The fifth electron miniband of a GaAs/AlGaAs superlattice with ten layers in 36.5 nm

At zero in-plane momentum, an electron's envelope u(z) has H = −(d/dz) p (d/dz) + V, with p = (38.1/m) meV nm² for a relative mass m. These model layers repeat without end:

layer | material | d (nm) | V (meV) | m
1 | Al0.3Ga0.7As | 3 | 250 | 0.092
2 | GaAs | 5 | 0 | 0.067
3 | Al0.3Ga0.7As | 2.5 | 250 | 0.092
4 | GaAs | 4 | 0 | 0.067
5 | Al0.3Ga0.7As | 2.5 | 250 | 0.092
6 | GaAs | 5 | 0 | 0.067
7 | Al0.3Ga0.7As | 2.5 | 250 | 0.092
8 | GaAs | 6 | 0 | 0.067
9 | Al0.3Ga0.7As | 2 | 250 | 0.092
10 | GaAs | 4 | 0 | 0.067

Enclose miniband 5 for all Bloch vectors, in meV.

All bounds are rounded outwards (lower ones down, upper ones up). Widths, gaps and percentages come from the printed bounds.

A free (Neumann) cut lets u jump, so it can only lower the levels. A hard (Dirichlet) one forces u = 0, and can only raise them. Neither leaves any dependence on the Bloch vector. Cutting all ten interfaces leaves boxes with levels V + p(jπ/d)², from j = 0 if free and j = 1 if hard. Here p ≈ 414.13, 568.7, 414.13, 568.7, 414.13, 568.7, 414.13, 568.7, 414.13, 568.7 and pπ²/d² ≈ 454.1, 224.5, 654.0, 350.8, 654.0, 224.5, 654.0, 155.9, 1022, 350.8. Rounded outwards, the free levels start 0, 0, 0, 0, 0, 155 and the hard ones 156, 225, 225, 351, 351, 624.

Cutting through the middles of layers 1, 3, 5, 7 and 9 leaves five wells.

between layers | lowest free levels ≥ | lowest hard levels ≤
1 and 3 | 61.7, 237.6 | 93.7, 381.2
3 and 5 | 74.2, 292.4 | 128.9, 529.4
5 and 7 | 59.7, 237.0 | 97.0, 395.8
7 and 9 | 46.7, 193.4 | 78.7, 319.8
9 and 1 | 73.2, 292.2 | 130.5, 532.9

Sorted, these put miniband 5 in [74.2, 130.5] and miniband 6 above 193.4, which proves a gap between them.

Each level is certified by a count. A layer's solution with end values u and w gives ⟨H − E⟩ = a(u² + w²) − 2buw, where q = √(|E − V|/p), a = pq cot qd and b = pq/sin qd (hyperbolic if E < V). Adding these forms gives an exact Schur complement, a cyclic matrix in which neighbouring interfaces couple by −b (the last by +b if u is antiperiodic). So the levels below E number Σ ⌊qd/π⌋, over layers with E > V, plus that matrix's negative pivots (Wittrick–Williams).

By Floquet theory the bottom of miniband 5 is the fifth periodic level. At E = 106.8, with p and q unrounded in the later columns:

layer | E − V | q | qd | a | b
1 | −143.2 | 0.5880 | 1.764 | 258.25 | 85.97
2 | 106.8 | 0.4334 | 2.167 | −167.18 | 297.79
3 | −143.2 | 0.5880 | 1.470 | 270.70 | 118.22
4 | 106.8 | 0.4334 | 1.733 | −40.45 | 249.74
5 | −143.2 | 0.5880 | 1.470 | 270.70 | 118.22
6 | 106.8 | 0.4334 | 2.167 | −167.18 | 297.79
7 | −143.2 | 0.5880 | 1.470 | 270.70 | 118.22
8 | 106.8 | 0.4334 | 2.600 | −409.86 | 478.24
9 | −143.2 | 0.5880 | 1.176 | 294.75 | 166.05
10 | 106.8 | 0.4334 | 1.733 | −40.45 | 249.74

From the interface before layer 1, the diagonal is 217.80, 91.07, 103.52, 230.25, 230.25, 103.52, 103.52, −139.16, −115.11, 254.30 and the corner entry −249.74. These rounded entries have pivots 218, 57.1, −1449, 240, −29.7, 574, −51.1, 134, −1818, 2.3, of the same signs as the exact ones, so the count is 0 + 4 = 4 and the bottom is above 106.8.

The top of miniband 5 is the fifth antiperiodic level. At E = 110:

layer | E − V | q | qd | a | b
1 | −140 | 0.5814 | 1.744 | 255.96 | 86.82
2 | 110 | 0.4398 | 2.199 | −181.70 | 309.14
3 | −140 | 0.5814 | 1.454 | 268.62 | 119.07
4 | 110 | 0.4398 | 1.759 | −47.70 | 254.61
5 | −140 | 0.5814 | 1.454 | 268.62 | 119.07
6 | 110 | 0.4398 | 2.199 | −181.70 | 309.14
7 | −140 | 0.5814 | 1.454 | 268.62 | 119.07
8 | 110 | 0.4398 | 2.639 | −454.89 | 519.12
9 | −140 | 0.5814 | 1.163 | 292.94 | 166.84
10 | 110 | 0.4398 | 1.759 | −47.70 | 254.61

From the interface before layer 1, the diagonal is 208.26, 74.26, 86.92, 220.92, 220.92, 86.92, 86.92, −186.27, −161.95, 245.24 and the corner entry 254.61. These rounded entries have pivots 208, 38.1, −2424, 227, −64.9, 305, −226, −124, 2018, −1.9, of the same signs as the exact ones, so the count is 0 + 5 = 5 and the top is below 110.

Bisecting on the same count gives the levels for each choice of cut:

cut at | bottom ≥ | top ≤ | excess over the last row's width | time
every interface | 0 | 351 | 1.1×10⁴% | –
every barrier | 74.2 | 130.5 | 1722% | 0.5 s
middle of layer 1 only | 105.10 | 111.38 | 103% | 80 ms on average
middle of layer 2 only | 105 | 229 | 3913% | –
middle of layer 3 only | 102.8 | 115.4 | 308% | –
middle of layer 4 only | 106 | 229 | 3881% | –
middle of layer 5 only | 104.1 | 116.1 | 288% | –
middle of layer 6 only | 102 | 223 | 3816% | –
middle of layer 7 only | 106.69 | 110.26 | 16% | –
middle of layer 8 only | 103 | 225 | 3848% | –
middle of layer 9 only | 106.3 | 119.3 | 321% | –
middle of layer 10 only | 104 | 224 | 3783% | –
no cut | 106.85 | 109.94 | – | 74 ms

The free cut in layer 3 loses about 4.1 at the bottom. Adding γu² just after it and subtracting γu² just before it changes nothing in the uncut crystal, but makes the bound 104.44 at γ = 350, 106.84 at γ = 710 and 105.73 at γ = 1400 meV nm. These γ are chosen from the uncut crystal's edge state, as about half, once and twice its p(du/dz)/u ≈ 705 there.

With no cut, the bottom is also at most 106.86 and the top at least 109.93, so the width lies in [3.07, 3.09]. Miniband 4 ends in [102.55, 102.56], so the gap below lies in [4.29, 4.31]. Miniband 6 starts in [229.23, 229.24], so the gap above lies in [119.29, 119.31].